BC₃²²⁺ as a regular tetrahedron: a lower bound from the local energy of a combination of Slater functions

An electron moves around these fixed nuclei, with positions (x, y, z) in bohr:
  1: charge 5 at (0.335, 0, 0.237)
  2: charge 6 at (0.035, 0.3, −0.187)
  3: charge 6 at (0.035, −0.3, −0.187)
  4: charge 6 at (−0.265, 0, 0.237)
E is the ground-state energy. In atomic units, without the constant repulsion between the nuclei, H = −∇²/2 + V, where V is the sum over the nuclei of −(charge)/(distance from the nucleus). Write Δ for ∇².
A variational calculation with many Gaussians gives E ≈ −52.14 (computed). The task is to prove a lower bound without a basis set.

Terms that are alike share a coefficient, and are written as sums:
  Σ is over all the nuclei
  Σ_A is over nucleus 1
  Σ_B is over nuclei 2, 3 and 4
  Σ_K is over the pairs (1, 2), (1, 3) and (1, 4), 0.60 apart
  Σ_L is over the pairs (2, 3), (2, 4) and (3, 4), 0.60 apart
  Σ_T is over the triples (1, 2, 3), (1, 2, 4) and (1, 3, 4)
  Σ_U is over the triple (2, 3, 4)
Inside a sum, a, b and d are the electron's distances from the first, second and third nucleus. So |∇a| = 1 and Δa = 2/a, and c = ∇a·∇b is the cosine of the angle between the directions to the two nuclei. Also r² = x² + y² + z².

For a positive function P, which may have cusps but no kink across a surface, the local energy of φ = P is
  W = Hφ/φ = V − ΔP/(2P).
For any state ψ, integration by parts gives ⟨ψ|H − W|ψ⟩ = ∫|∇ψ − ψ∇φ/φ|²/2 ≥ 0, so E ≥ inf W (Barta's inequality). If P is a linear combination of fixed functions, W ≥ a given bound is one linear constraint on the coefficients for each point, so the best bound comes from linear programs, and needs no integrals. Only a few constraints are active. Adding a multiple of f to P changes W at the rate ((V − W)f − Δf/2)/P. The sum of these rates, weighted by the active constraints' Lagrange multipliers, is the rate at which the best bound starts to change, so it gives the coefficient's sign. The exception is an f that outgrows P far away, as a negative coefficient would then make P negative. Limits are for ε → 0⁺. Where W diverges, the constraint is that its leading coefficient is not negative, and the rates are those of that coefficient. The rates use the printed coefficients. Multipliers and optimized values are only computed. The multipliers add up to 1, apart from those where W diverges, and negligible ones are left out. “Proved” means that P > 0 and W ≥ the bound were verified for all configurations by interval arithmetic on boxes, with 1/r as a coordinate far away, and with each pole bounded through its coefficient. Proved bounds are rounded down, and the gaps and their percentages come from the bounds and E as printed.

Far away, W tends to −k²/2 if P falls off as exp(−kr), so the bound can only approach E if k ≤ √(−2E) ≈ 10.2. Start with equal orbitals on all the nuclei, P = Σ(exp(−9.4a)). At a nucleus, W has a pole with coefficient 9.4/P minus the charge. For one nucleus of each kind:
  nucleus 1: P ≈ 1.011, coefficient 4.298
  nucleus 2: P ≈ 1.011, coefficient 3.298
No pole is negative, and E ≥ −82 is proved, which leaves a gap of 30 to the computed E. W is lowest at (0.02, 0, 0.01), 0.36 from nuclei 2, 3 and 4, which is constraint (1).

Each new term comes from a scan of simple ones, with exponents and constants sized from the variational calculation. Every candidate in turn is added, with all the coefficients roughly optimized, and is set aside if that fails or makes them very large. One of the rest is picked by how close its bound comes to the computed E, with a penalty for a long formula. The other candidates shown are sampled afterwards, favouring those that gain, but leaving out any that beat it or nearly tie. Pairs of the candidates shown are tried too, though some may be skipped. A pair is kept only if it looks clearly better than those tried that include the term picked and have no tiny coefficient. The search also tries dropping a term that it added earlier. These tries are reported only when they are adopted.

Round 1. About 70 candidates are tried for a term βf, including these:
  f = Σ_K((b − a) exp(−9.4b)), Δf = Σ_K((−2/a + 2/b − 18.8(b − a)/b + 18.8(c − 1) + 88.36(b − a)) exp(−9.4b)).
  f = Σ_K(exp(−1.88a − 7.52b)), Δf = Σ_K((−3.76/a − 15.04/b + 3.5344(17 + 8c)) exp(−1.88a − 7.52b)).
  f = Σ_T((a + b + d) exp(−3.2a − 3.2b − 3.2d)).
  f = Σ_K(exp(−4.7a − 9.4b)), Δf = Σ_K((−9.4/a − 18.8/b + 22.09(5 + 4c)) exp(−4.7a − 9.4b)).
  f = Σ_A(exp(−15a)), Δf = Σ_A((225 − 30/a) exp(−15a)).
  f = Σ_K((a² − b²) exp(−15a)), Δf = Σ_K((−90a + 30b²/a + 225a² − 225b² + 60bc) exp(−15a)).
  f = Σ_B(a exp(−9.4a)), Δf = Σ_B((2/a − 37.6 + 88.36a) exp(−9.4a)). It outgrows P far away, so β ≥ 0.
With all the coefficients optimized again:
  f | rate at (1) | best β | bound
  Σ_K((b − a) exp(−9.4b)) | 9.4 | 1.1 | −71.1
  Σ_K(exp(−1.88a − 7.52b)) | 14 | 38 | −68.7
  Σ_T((a + b + d) exp(−3.2a − 3.2b − 3.2d)) | 26 | 6.5 | −58.3
  Σ_K(exp(−4.7a − 9.4b)) | 1.8 | 1.5 | −80.0
  Σ_A(exp(−15a)) | −1.3 | −0.43 | −80.7
  Σ_K((a² − b²) exp(−15a)) | 0.95 | 0.40 | −80.9
  Σ_B(a exp(−9.4a)) | 5.4 | 3.3 | −73.4
Keep Σ_T((a + b + d) exp(−3.2a − 3.2b − 3.2d)), so that P = Σ(exp(−9.4a)) + β Σ_T((a + b + d) exp(−3.2a − 3.2b − 3.2d)).
With β = 6, E ≥ −58.4 is proved, which leaves a gap of 6.3.
At the optimum, the active constraint is:
  (1) (−0.2, 0, 0.11), 0.14 from nucleus 4: multiplier 1

Round 2. About 60 candidates are tried for a term γf, including these:
  f = Σ_L((a² − b²) exp(−15a) + (b² − a²) exp(−15b)), Δf = Σ_L((−90a + 30b²/a + 225a² − 225b² + 60bc) exp(−15a) + (30a²/b − 90b − 225a² + 60ac + 225b²) exp(−15b)).
  f = Σ_L(exp(−7.52a − 1.88b) + exp(−1.88a − 7.52b)), Δf = Σ_L((−15.04/a − 3.76/b + 3.5344(17 + 8c)) exp(−7.52a − 1.88b) + (−3.76/a − 15.04/b + 3.5344(17 + 8c)) exp(−1.88a − 7.52b)).
  f = Σ_B(a² exp(−9.4a)), Δf = Σ_B((6 − 56.4a + 88.36a²) exp(−9.4a)). It outgrows P far away, so γ ≥ 0.
  f = Σ_B(a exp(−30a)), Δf = Σ_B((2/a − 120 + 900a) exp(−30a)).
  f = Σ_A(a³ exp(−9.4a)), Δf = Σ_A((12a − 75.2a² + 88.36a³) exp(−9.4a)). It outgrows P far away, so γ ≥ 0.
  f = Σ_L(exp(−9.4b)/(0.3 + a) + exp(−9.4a)/(0.3 + b)), Δf = Σ_L((−18.8/(a(0.3 + b)) + 88.36/(0.3 + b) − 2/(b(0.3 + b)²) + 18.8c/(0.3 + b)² + 2/(0.3 + b)³) exp(−9.4a) + (−18.8/(b(0.3 + a)) + 88.36/(0.3 + a) − 2/(a(0.3 + a)²) + 18.8c/(0.3 + a)² + 2/(0.3 + a)³) exp(−9.4b)).
With all the coefficients optimized again:
  f | rate at (1) | best γ | bound
  Σ_L((a² − b²) exp(−15a) + (b² − a²) exp(−15b)) | 7.1 | 0.29 | −56.5
  Σ_L(exp(−7.52a − 1.88b) + exp(−1.88a − 7.52b)) | 6.5 | 1.2 | −54.8
  Σ_B(a² exp(−9.4a)) | −0.21 | no gain (meaning under about 1% of what is left to gain)
  Σ_B(a exp(−30a)) | −0.28 | −3.9 | −57.3
  Σ_A(a³ exp(−9.4a)) | −0.018 | no gain
  Σ_L(exp(−9.4b)/(0.3 + a) + exp(−9.4a)/(0.3 + b)) | 11 | 0.48 | −56.6
Keep Σ_L(exp(−7.52a − 1.88b) + exp(−1.88a − 7.52b)), so that P = Σ(exp(−9.4a)) + β Σ_T((a + b + d) exp(−3.2a − 3.2b − 3.2d)) + γ Σ_L(exp(−7.52a − 1.88b) + exp(−1.88a − 7.52b)).
With γ = 1.2 and β = 10, E ≥ −54.9 is proved, which leaves a gap of 2.8.
At the optimum, the active constraints are:
  (1) (−0.3, 0, 0.41), 0.18 from nucleus 4: multiplier 0.52
  (2) (−0.27, 0, −0.01), 0.25 from nucleus 4: multiplier 0.48

Round 3. About 60 candidates are tried for a term δf, including these:
  f = Σ_B(exp(−9.4a)/(0.3 + a)), Δf = Σ_B((−18.8/(a(0.3 + a)) + 88.36/(0.3 + a) − 2/(a(0.3 + a)²) + 18.8/(0.3 + a)² + 2/(0.3 + a)³) exp(−9.4a)).
  f = Σ_K(a² exp(−9.4b)), Δf = Σ_K((6 − 18.8a²/b + 88.36a² − 37.6ac) exp(−9.4b)). It outgrows P far away, so δ ≥ 0.
  f = Σ_U(exp(−3.2a − 3.2b − 3.2d)).
  f = exp(−9.4√(0.2 + r²)), Δf = (88.36r²/(0.2 + r²) + 9.4r²/((0.2 + r²)√(0.2 + r²)) − 28.2/√(0.2 + r²)) exp(−9.4√(0.2 + r²)).
  f = Σ_L(exp(−9.4b)/(0.3 + a) + exp(−9.4a)/(0.3 + b)).
With all the coefficients optimized again:
  f | rates at (1), (2) | weighted sum | best δ | bound
  Σ_B(exp(−9.4a)/(0.3 + a)) | −4.2, −6.6 | −5.4 | −0.10 | −54.38
  Σ_K(a² exp(−9.4b)) | 1.7, −0.53 | 0.63 | no gain
  Σ_U(exp(−3.2a − 3.2b − 3.2d)) | −0.13, 0.41 | 0.13 | 1.2 | −54.70
  exp(−9.4√(0.2 + r²)) | −0.032, 0.088 | 0.026 | 5.4 | −54.71
  Σ_L(exp(−9.4b)/(0.3 + a) + exp(−9.4a)/(0.3 + b)) | −1.1, −3.3 | −2.2 | −0.52 | −53.94
Keep Σ_L(exp(−9.4b)/(0.3 + a) + exp(−9.4a)/(0.3 + b)), so that P = Σ(exp(−9.4a)) + β Σ_T((a + b + d) exp(−3.2a − 3.2b − 3.2d)) + γ Σ_L(exp(−7.52a − 1.88b) + exp(−1.88a − 7.52b)) + δ Σ_L(exp(−9.4b)/(0.3 + a) + exp(−9.4a)/(0.3 + b)).
With δ = −0.5, γ = 2 and β = 5.3, E ≥ −53.97 is proved, which leaves a gap of 1.8.
At the optimum, the active constraints are:
  (1) (−0.08, 0, −0.06), 0.35 from nuclei 2, 3 and 4: multiplier 0.69
  (2) (0.113, 0.323, −0.148), 0.090 from nucleus 2: multiplier 0.31

Round 4. So far k = 9.4. Try other values in P = Σ(exp(−ka)) + β Σ_T((a + b + d) exp(−ka/3 − kb/3 − kd/3)) + γ Σ_L(exp(−0.8ka − 0.2kb) + exp(−0.2ka − 0.8kb)) + δ Σ_L(exp(−kb)/(0.3 + a) + exp(−ka)/(0.3 + b)), with k/3 rounded up to two digits, optimizing the coefficients for each:
  k = 7.3: −57.72
  k = 8.1: −56.19
  k = 8.8: −54.51
  k = 9.4: −53.94
  k = 9.5: −53.90
  k = 10: −55.31
Keep k = 9.5, so that P = Σ(exp(−9.5a)) + β Σ_T((a + b + d) exp(−3.2a − 3.2b − 3.2d)) + γ Σ_L(exp(−1.9a − 7.6b) + exp(−7.6a − 1.9b)) + δ Σ_L(exp(−9.5b)/(0.3 + a) + exp(−9.5a)/(0.3 + b)).
With δ = −0.54, γ = 2 and β = 4.8, E ≥ −53.96 is proved, which leaves a gap of 1.8.
At the optimum, the active constraints are:
  (1) (−0.08, 0, −0.06), 0.35 from nuclei 2, 3 and 4: multiplier 0.69
  (2) (0.112, 0.324, −0.149), 0.089 from nucleus 2: multiplier 0.31

Round 5. About 60 candidates are tried for a term ηf, including these:
  f = Σ_U(exp(−3.2a − 3.2b − 3.2d)).
  f = Σ_K(exp(−9.5b)/(1 + a)), Δf = Σ_K((−19/(b(1 + a)) + 90.25/(1 + a) − 2/(a(1 + a)²) + 19c/(1 + a)² + 2/(1 + a)³) exp(−9.5b)).
  f = Σ_K((a + b)² exp(−4.75a − 4.75b)), Δf = Σ_K((4(a + b)/a − 9.5(a + b)²/a + 4(a + b)/b − 9.5(a + b)²/b + 4(1 + c) − 38(1 + c)(a + b) + 45.125(1 + c)(a + b)²) exp(−4.75a − 4.75b)). It outgrows P far away, so η ≥ 0.
  f = Σ_B(exp(−9.5a)/(1 + a)), Δf = Σ_B((−19/(a(1 + a)) + 90.25/(1 + a) − 2/(a(1 + a)²) + 19/(1 + a)² + 2/(1 + a)³) exp(−9.5a)).
  f = Σ_K(exp(−9.5b)/(0.3 + a)), Δf = Σ_K((−19/(b(0.3 + a)) + 90.25/(0.3 + a) − 2/(a(0.3 + a)²) + 19c/(0.3 + a)² + 2/(0.3 + a)³) exp(−9.5b)).
With all the coefficients optimized again:
  f | rates at (1), (2) | weighted sum | best η | bound
  Σ_U(exp(−3.2a − 3.2b − 3.2d)) | 0.95, −0.40 | 0.53 | 0.31 | −53.83
  Σ_K(exp(−9.5b)/(1 + a)) | −2.5, 7.7 | 0.66 | 0.60 | −53.72
  Σ_K((a + b)² exp(−4.75a − 4.75b)) | 0.032, −1.0 | −0.29 | no gain
  Σ_B(exp(−9.5a)/(1 + a)) | −3.4, 9.6 | 0.63 | 0.74 | −53.76
  Σ_K(exp(−9.5b)/(0.3 + a)) | −4.65, 15.5 | 1.6 | 0.15 | −53.78
Keep Σ_K(exp(−9.5b)/(1 + a)), so that P = Σ(exp(−9.5a)) + β Σ_T((a + b + d) exp(−3.2a − 3.2b − 3.2d)) + γ Σ_L(exp(−1.9a − 7.6b) + exp(−7.6a − 1.9b)) + δ Σ_L(exp(−9.5b)/(0.3 + a) + exp(−9.5a)/(0.3 + b)) + η Σ_K(exp(−9.5b)/(1 + a)).
With η = 0.6, δ = −0.7, γ = 2.4 and β = 6.8, E ≥ −53.76 is proved, which leaves a gap of 1.6.

Round 6. About 60 candidates are tried for a term ζf, including these:
  f = Σ_B(a² exp(−15a)), Δf = Σ_B((6 − 90a + 225a²) exp(−15a)).
  f = Σ_U(abd exp(−3.2a − 3.2b − 3.2d)).
  f = Σ_L(b² exp(−9.5a) + a² exp(−9.5b)), Δf = Σ_L((6 − 19b²/a + 90.25b² − 38bc) exp(−9.5a) + (6 − 19a²/b + 90.25a² − 38ac) exp(−9.5b)). It outgrows P far away, so ζ ≥ 0.
  f = Σ_U(exp(−3.2a − 3.2b − 3.2d)).
  f = Σ_L(exp(−9.5b)/(1 + a) + exp(−9.5a)/(1 + b)), Δf = Σ_L((−19/(a(1 + b)) + 90.25/(1 + b) − 2/(b(1 + b)²) + 19c/(1 + b)² + 2/(1 + b)³) exp(−9.5a) + (−19/(b(1 + a)) + 90.25/(1 + a) − 2/(a(1 + a)²) + 19c/(1 + a)² + 2/(1 + a)³) exp(−9.5b)).
With all the coefficients optimized again:
  f | best ζ | bound
  Σ_B(a² exp(−15a)) | −0.85 | −53.70
  Σ_U(abd exp(−3.2a − 3.2b − 3.2d)) | no gain
  Σ_L(b² exp(−9.5a) + a² exp(−9.5b)) | 0.23 | −53.61
  Σ_U(exp(−3.2a − 3.2b − 3.2d)) | 0.83 | −53.35
  Σ_L(exp(−9.5b)/(1 + a) + exp(−9.5a)/(1 + b)) | 1.4 | −53.67
Keep Σ_U(exp(−3.2a − 3.2b − 3.2d)), so that P = Σ(exp(−9.5a)) + β Σ_T((a + b + d) exp(−3.2a − 3.2b − 3.2d)) + γ Σ_L(exp(−1.9a − 7.6b) + exp(−7.6a − 1.9b)) + δ Σ_L(exp(−9.5b)/(0.3 + a) + exp(−9.5a)/(0.3 + b)) + η Σ_K(exp(−9.5b)/(1 + a)) + ζ Σ_U(exp(−3.2a − 3.2b − 3.2d)).
With ζ = 0.8, η = 0.8, δ = −0.75, γ = 2.36 and β = 6.4, E ≥ −53.37 is proved, which leaves a gap of 1.2.

In all, P = Σ(exp(−9.5a)) + 6.4 Σ_T((a + b + d) exp(−3.2a − 3.2b − 3.2d)) + 2.36 Σ_L(exp(−1.9a − 7.6b) + exp(−7.6a − 1.9b)) − 0.75 Σ_L(exp(−9.5b)/(0.3 + a) + exp(−9.5a)/(0.3 + b)) + 0.8 Σ_K(exp(−9.5b)/(1 + a)) + 0.8 Σ_U(exp(−3.2a − 3.2b − 3.2d))
gives E ≥ −53.37. The gap is 2.4% of the binding energy, −E.